Where the heavier nuclei go in He₂H₃⁶⁺ as a piece of the body-centred cubic lattice

Sites 1–5 are fixed at (0,0,1), (1,1,0), (1,1,2), (1,1,4) and (2,2,3), in units of 1.4/√3. Arrangement I has He on 1 and 2; II has He on 1 and 3; III has He on 1 and 4; IV has He on 1 and 5; V has He on 2 and 3; VI has He on 2 and 4. The other sites hold protons. An electron in ℝ³ has H = −½Δ − Σ Zᵢ/rᵢ in atomic units, Zᵢ being the 5 charges and rᵢ its distances to them. How do I, II, III, IV, V and VI rank by the ground energy E, and by E + U with the nuclear repulsion U?

Bounds are rounded outwards (lower ones down, upper ones up). Differences and the percentage come from the printed bounds.

First, each one's point group, its repulsion, and the upper bound from an atomic orbital exp(−Zᵢrᵢ) on the best site:
I (Cs): U = 8/1.4 + 3/√(7.84/3) + 4/√(21.56/3) + 2/2.8 + 2/√(31.36/3) is in [10.3950, 10.3951]. Site 1 feels the potential 3/1.4 + 1/2.68 + 1/2.8 ≈ 2.87, and gives E ≤ −4.84.
II (Cs): U = 9/1.4 + 4/√(7.84/3) + 3/√(21.56/3) + 2/2.8 + 1/√(31.36/3) is in [11.0455, 11.0456]. Site 3 feels the potential 3/1.4 + 2/1.62 ≈ 3.38, and gives E ≤ −5.34.
III (Cs): U = 7/1.4 + 3/√(7.84/3) + 5/√(21.56/3) + 2/2.8 + 2/√(31.36/3) is in [10.0537, 10.0538]. Site 1 feels the potential 2/1.4 + 2/2.68 + 1/2.8 ≈ 2.53, and gives E ≤ −4.51.
IV (C₂h): U = 8/1.4 + 2/√(7.84/3) + 4/√(21.56/3) + 4/2.8 + 1/√(31.36/3) is in [10.1814, 10.1815]. Site 1 feels the potential 2/1.4 + 1/2.68 + 2/2.8 ≈ 2.52, and gives E ≤ −4.49.
V (Cs): U = 7/1.4 + 6/√(7.84/3) + 3/√(21.56/3) + 1/2.8 + 2/√(31.36/3) is in [10.8063, 10.8064]. Site 3 feels the potential 2/1.4 + 3/1.62 ≈ 3.28, and gives E ≤ −5.25.
VI (C₂h): U = 6/1.4 + 4/√(7.84/3) + 4/√(21.56/3) + 1/2.8 + 4/√(31.36/3) is in [9.8464, 9.8465]. Site 2 feels the potential 1/1.4 + 1/1.62 + 1/2.68 + 2/3.23 ≈ 2.32, and gives E ≤ −4.31.

By Lieb's monotonicity theorem, E can't fall if none of the 10 distances shrinks. No matching of equal nuclei does that for any two of I, II, III, IV, V and VI.

Write E = −k²/2. Relative to −½Δ + k²/2, each k/rᵢ has the eigenvalue 1/n on the nth shell of Sturmians (hydrogen orbitals with exponent k) about its site. Raising these to 1/(N+1) past shell N can only strengthen the attraction, and dropping them only weaken it, so finite matrices enclose E (Birman–Schwinger). The table has these enclosures, and how many of the 15 pairs they order.
N | I | II | III | IV | V | VI | by E | by E+U | time
2 | [−6.96, −3.65] | [−6.98, −3.75] | [−6.78, −3.18] | [−6.79, −3.22] | [−6.89, −3.60] | [−6.76, −3.08] | 0 | 0 | 0.2 s
4 | [−5.56, −4.70] | [−5.73, −5.14] | [−5.12, −4.35] | [−5.15, −4.41] | [−5.58, −4.99] | [−5.02, −4.20] | 2 | 0 | 0.2 s
6 | [−5.34, −5.09] | [−5.60, −5.44] | [−4.87, −4.65] | [−4.92, −4.71] | [−5.45, −5.29] | [−4.74, −4.50] | 10 | 5 | 0.5 s
8 | [−5.30, −5.19] | [−5.560, −5.490] | [−4.818, −4.723] | [−4.868, −4.776] | [−5.410, −5.342] | [−4.68, −4.57] | 14 | 11 | 1.4 s
11 | [−5.270, −5.227] | [−5.544, −5.514] | [−4.796, −4.754] | [−4.846, −4.806] | [−5.395, −5.365] | [−4.652, −4.608] | 15 | 15 | 10 s

With the best bounds above, the differences in E are V − II in [0.119, 0.179], I − V in [0.095, 0.168], IV − I in [0.381, 0.464], III − IV in [0.010, 0.092] and VI − III in [0.102, 0.188]. So II < V < I < IV < III < VI. The widest enclosure is 5.1% of the least difference between II and VI, 0.862. The single orbitals wrongly put III below IV. The differences in E + U are VI − I in [0.026, 0.114], III − VI in [0.019, 0.106], IV − III in [0.035, 0.118], V − IV in [0.035, 0.106] and II − V in [0.060, 0.121]. So I < VI < III < IV < V < II. I beats III, I beats IV and I beats VI in spite of more repulsion.